Local energies for the Bose–Hubbard model on a graph of six sites and ten bonds

The bonds ⟨ij⟩ are 1–2, 1–3, 2–3, 2–4, 2–5, 2–6, 3–4, 3–5, 3–6, 5–6. N bosons have H = −Σ t(bᵢ†bⱼ + bⱼ†bᵢ) + Σ U nᵢ(nᵢ − 1)/2. Enclose the lowest eigenvalue E₀ for
  (a) N = 2; t = 2 on 1–2, 1–3, 2–4, 3–4, 5–6 and 1 elsewhere; U = 1 on sites 5, 6 and 3 elsewhere
  (b) N = 2; t = 2 on 5–6 and 1 elsewhere; U = 2 on sites 1, 4, 3 on sites 2, 3 and 4 elsewhere
  (c) N = 2; t = 3; U = 20

Bounds are rounded outwards (lower ones down, upper ones up). Percentages come from the rounded numbers as printed.

(a) Use the symmetric wavefunction ψ of the N positions, labelled by the sites' occupations. A hop from a site with n bosons then carries a factor n. No off-diagonal element is positive, so by Perron–Frobenius some ground state is nonnegative and has every symmetry. Up to the site permutations (1 4), (2 3) and (5 6), the amplitudes (with their weights) are ψ₁ on 200000 (2), ψ₂ on 110000 (8), ψ₃ on 100100 (2), ψ₄ on 100010 (8), ψ₅ on 020000 (2), ψ₆ on 011000 (2), ψ₇ on 010010 (8), ψ₈ on 000020 (2), ψ₉ on 000011 (2). The weight w counts the configurations that share an amplitude, times N!/Π nᵢ!. H is symmetric for the squared norm Σ wψ², and ⟨H⟩ = Σ wψ(Hψ)/Σ wψ². On the amplitudes, H acts as
  (Hψ)₁ = 3ψ₁ − 8ψ₂
  (Hψ)₂ = −2ψ₁ − ψ₂ − 2ψ₃ − 2ψ₄ − 2ψ₅ − 2ψ₆
  (Hψ)₃ = −8ψ₂
  (Hψ)₄ = −2ψ₂ − 2ψ₄ − 4ψ₇
  (Hψ)₅ = −8ψ₂ + 3ψ₅ − 2ψ₆ − 4ψ₇
  (Hψ)₆ = −8ψ₂ − 2ψ₅ − 4ψ₇
  (Hψ)₇ = −4ψ₄ − ψ₅ − ψ₆ − 3ψ₇ − ψ₈ − ψ₉
  (Hψ)₈ = −4ψ₇ + ψ₈ − 4ψ₉
  (Hψ)₉ = −4ψ₇ − 4ψ₈
The row sums are −5, −11, −8, −8, −11, −14, −11, −7, −8, so E₀ ≥ −14 (Gershgorin).

For any positive ψ, the lowest level is a weighted average of the entry-by-entry ratios Hψ/ψ, as the overlap of ψ with that nonnegative ground state shows. So the least ratio is a lower bound (Barta), while ⟨H⟩ is an upper bound. ψ = (2, 3, 3, 2, 4, 4, 3, 2, 2) gives Hψ = (−18, −33, −24, −22, −32, −44, −29, −18, −20), with ratios of about −9, −11, −8, −11, −8, −11, −9.67, −9, −10. The least gives E₀ ≥ −11, and ⟨H⟩ = (−72 − 792 − 144 − 352 − 256 − 352 − 696 − 72 − 80)/(8 + 72 + 18 + 32 + 32 + 32 + 72 + 8 + 8) = −1408/141 ≤ −9.9858.

ψ = (10, 15, 12, 10, 16, 20, 13, 8, 9) gives Hψ = (−90, −151, −120, −102, −164, −204, −132, −80, −84), with ratios of about −9, −10.07, −10, −10.2, −10.25, −10.2, −10.15, −10, −9.33. The least gives E₀ ≥ −41/4 = −10.25, and ⟨H⟩ = (−1800 − 18120 − 2880 − 8160 − 5248 − 8160 − 13728 − 1280 − 1512)/(200 + 1800 + 288 + 800 + 512 + 800 + 1352 + 128 + 162) ≤ −10.0774.

Hence −10.25 ≤ E₀ ≤ −10.0774, a gap of 1.7% of the trial energy's depth below the best unsymmetrized configuration (at 0). Numerically (uncertified) E₀ ≈ −10.0833, so the lower bound has 97% of the slack.

(b) Now
  (Hψ)₁ = 2ψ₁ − 4ψ₂
  (Hψ)₂ = −ψ₁ − ψ₂ − ψ₃ − 2ψ₄ − ψ₅ − ψ₆
  (Hψ)₃ = −4ψ₂
  (Hψ)₄ = −2ψ₂ − 2ψ₄ − 2ψ₇
  (Hψ)₅ = −4ψ₂ + 3ψ₅ − 2ψ₆ − 4ψ₇
  (Hψ)₆ = −4ψ₂ − 2ψ₅ − 4ψ₇
  (Hψ)₇ = −2ψ₄ − ψ₅ − ψ₆ − 3ψ₇ − ψ₈ − ψ₉
  (Hψ)₈ = −4ψ₇ + 4ψ₈ − 4ψ₉
  (Hψ)₉ = −4ψ₇ − 4ψ₈
The row sums are −2, −7, −4, −6, −7, −10, −9, −4, −8, so E₀ ≥ −10.

ψ = (1, 2, 1, 2, 3, 4, 4, 3, 4) gives Hψ = (−6, −15, −8, −16, −23, −30, −30, −20, −28), with ratios of about −6, −7.5, −8, −8, −7.67, −7.5, −7.5, −6.67, −7. The least gives E₀ ≥ −8, and ⟨H⟩ = (−12 − 240 − 16 − 256 − 138 − 240 − 960 − 120 − 224)/(2 + 32 + 2 + 32 + 18 + 32 + 128 + 18 + 32) = −1103/148 ≤ −7.4527.

ψ = (5, 10, 6, 10, 15, 19, 18, 12, 16) gives Hψ = (−30, −75, −40, −76, −105, −142, −136, −88, −120), with ratios of about −6, −7.5, −6.67, −7.6, −7, −7.47, −7.56, −7.33, −7.5. The least gives E₀ ≥ −38/5 = −7.6, and ⟨H⟩ = (−300 − 6000 − 480 − 6080 − 3150 − 5396 − 19584 − 2112 − 3840)/(50 + 800 + 72 + 800 + 450 + 722 + 2592 + 288 + 512) = −3353/449 ≤ −7.4677.

Hence −7.6 ≤ E₀ ≤ −7.4677, a gap of 1.8% of the trial energy's depth below the best unsymmetrized configuration (at 0). Numerically E₀ ≈ −7.4735, so the lower bound has 96% of the slack.

(c) Now
  (Hψ)₁ = 20ψ₁ − 12ψ₂
  (Hψ)₂ = −3ψ₁ − 3ψ₂ − 3ψ₃ − 6ψ₄ − 3ψ₅ − 3ψ₆
  (Hψ)₃ = −12ψ₂
  (Hψ)₄ = −6ψ₂ − 3ψ₄ − 6ψ₇
  (Hψ)₅ = −12ψ₂ + 20ψ₅ − 6ψ₆ − 12ψ₇
  (Hψ)₆ = −12ψ₂ − 6ψ₅ − 12ψ₇
  (Hψ)₇ = −6ψ₄ − 3ψ₅ − 3ψ₆ − 6ψ₇ − 3ψ₈ − 3ψ₉
  (Hψ)₈ = −12ψ₇ + 20ψ₈ − 6ψ₉
  (Hψ)₉ = −12ψ₇ − 6ψ₈
The row sums are 8, −21, −12, −15, −10, −30, −24, 2, −18, so E₀ ≥ −30.

ψ = (1, 3, 2, 3, 3, 5, 4, 2, 3) gives Hψ = (−16, −60, −36, −51, −54, −102, −81, −26, −60), with ratios −16, −20, −18, −17, −18, −20.4, −20.25, −13, −20. The least gives E₀ ≥ −102/5 = −20.4, and ⟨H⟩ = (−32 − 1440 − 144 − 1224 − 324 − 1020 − 2592 − 104 − 360)/(2 + 72 + 8 + 72 + 18 + 50 + 128 + 8 + 18) = −905/47 ≤ −19.2553.

ψ = (3, 8, 5, 7, 8, 14, 11, 5, 9) gives Hψ = (−36, −156, −96, −135, −152, −276, −216, −86, −162), with ratios of about −12, −19.5, −19.2, −19.29, −19, −19.71, −19.64, −17.2, −18. The least gives E₀ ≥ −138/7 ≥ −19.7143, and ⟨H⟩ = (−216 − 9984 − 960 − 7560 − 2432 − 7728 − 19008 − 860 − 2916)/(18 + 512 + 50 + 392 + 128 + 392 + 968 + 50 + 162) = −3229/167 ≤ −19.3353.

Hence −19.7143 ≤ E₀ ≤ −19.3353, a gap of 2.0% of the trial energy's depth below the best unsymmetrized configuration (at 0). Numerically E₀ ≈ −19.3557, so the lower bound has 95% of the slack.